Quantum Max Cut on a ring of 8 with third-neighbour bonds

On 8 qubits, hᵢⱼ = (1 − SWAPᵢⱼ)/2 projects on a singlet. Bound the top eigenvalue λ of Σ hᵢⱼ over the 16 edges 1–2, 1–4, 1–6, 1–8, 2–3, 2–5, 2–7, 3–4, 3–6, 3–8, 4–5, 4–7, 5–6, 5–8, 6–7, 7–8.

Bounds are rounded outwards (lower ones down, upper ones up). Percentages come from the printed bounds, and the share of λ that the cut achieves is rounded down.

Any state's score bounds λ from below. A maximum cut, {1,3,5,7} | {2,4,6,8}, takes every edge, and scores 16/2 as a product state. Singlets on the matching 1–8, 2–7, 3–6, 4–5 leave 1/4 on the other edges, and score 4 + 12/4 = 7.

From above, a star of d edges has Σh ≤ (d+1)/2, so the positive parts of 2⟨h⟩ − 1 form a fractional matching. Its dual, yᵢ + yⱼ ≥ 1 with y = 1 on {1,3,5,7} (0 elsewhere), gives λ ≤ (16 + 4)/2 = 10.

Squares of Hermitian operators are nonnegative, and expand by h² = h and {hᵢⱼ, hᵢₖ} = (hᵢⱼ + hᵢₖ − hⱼₖ)/2. Images are under the 1152 symmetries generated by (6 8), (1 2)(3 4)(5 6)(7 8), (1 2)(3 6 5 4)(7 8) and (2 4).
  (5 − 2(h₁₂ + h₁₄ + h₁₆ + h₁₈))² = 25 − 10(h₁₂ + h₁₄ + h₁₆ + h₁₈) − 2(h₂₄ + h₂₆ + h₂₈ + h₄₆ + h₄₈ + h₆₈), weight 1, 8 images
The weighted sum is ≥ 0, with constant 8×25 = 200. Dropping non-edges, each coefficient of −h should reach 20:
  16 edges like 1–2: 2×10 = 20
So λ ≤ 200/20 = 10.

An eigenstate of total spin 0 attains this, so λ = 10 exactly. At level k of a hierarchy, a semidefinite program finds the best sum of squares of degree-k polynomials in Paulis or swaps:
  Pauli level 1 (2 moments): λ ≤ 16.0001, 60% off
  swap level 1 (6 moments): λ ≤ 10.00001, <0.001% off

Total spin 4 scores 0. For each lower total spin S, the top eigenvalue, and its bound from swap level 1 with ⟨hS²⟩ = S(S+1)⟨h⟩ imposed:
  S = 3, irrep [7,1], dimension 8 − 1 = 7: 4; bound 4.001
  S = 2, irrep [6,2], dimension 28 − 8 = 20: 7; bound 7.001
  S = 1, irrep [5,3], dimension 56 − 28 = 28: 9; bound 9.001
  S = 0, irrep [4,4], dimension 70 − 56 = 14: 10; bound 10.001
Only S = 0 has a bound reaching λ.

By the printed squares alone, the cut achieves 8/10 ≥ 80.0% of λ.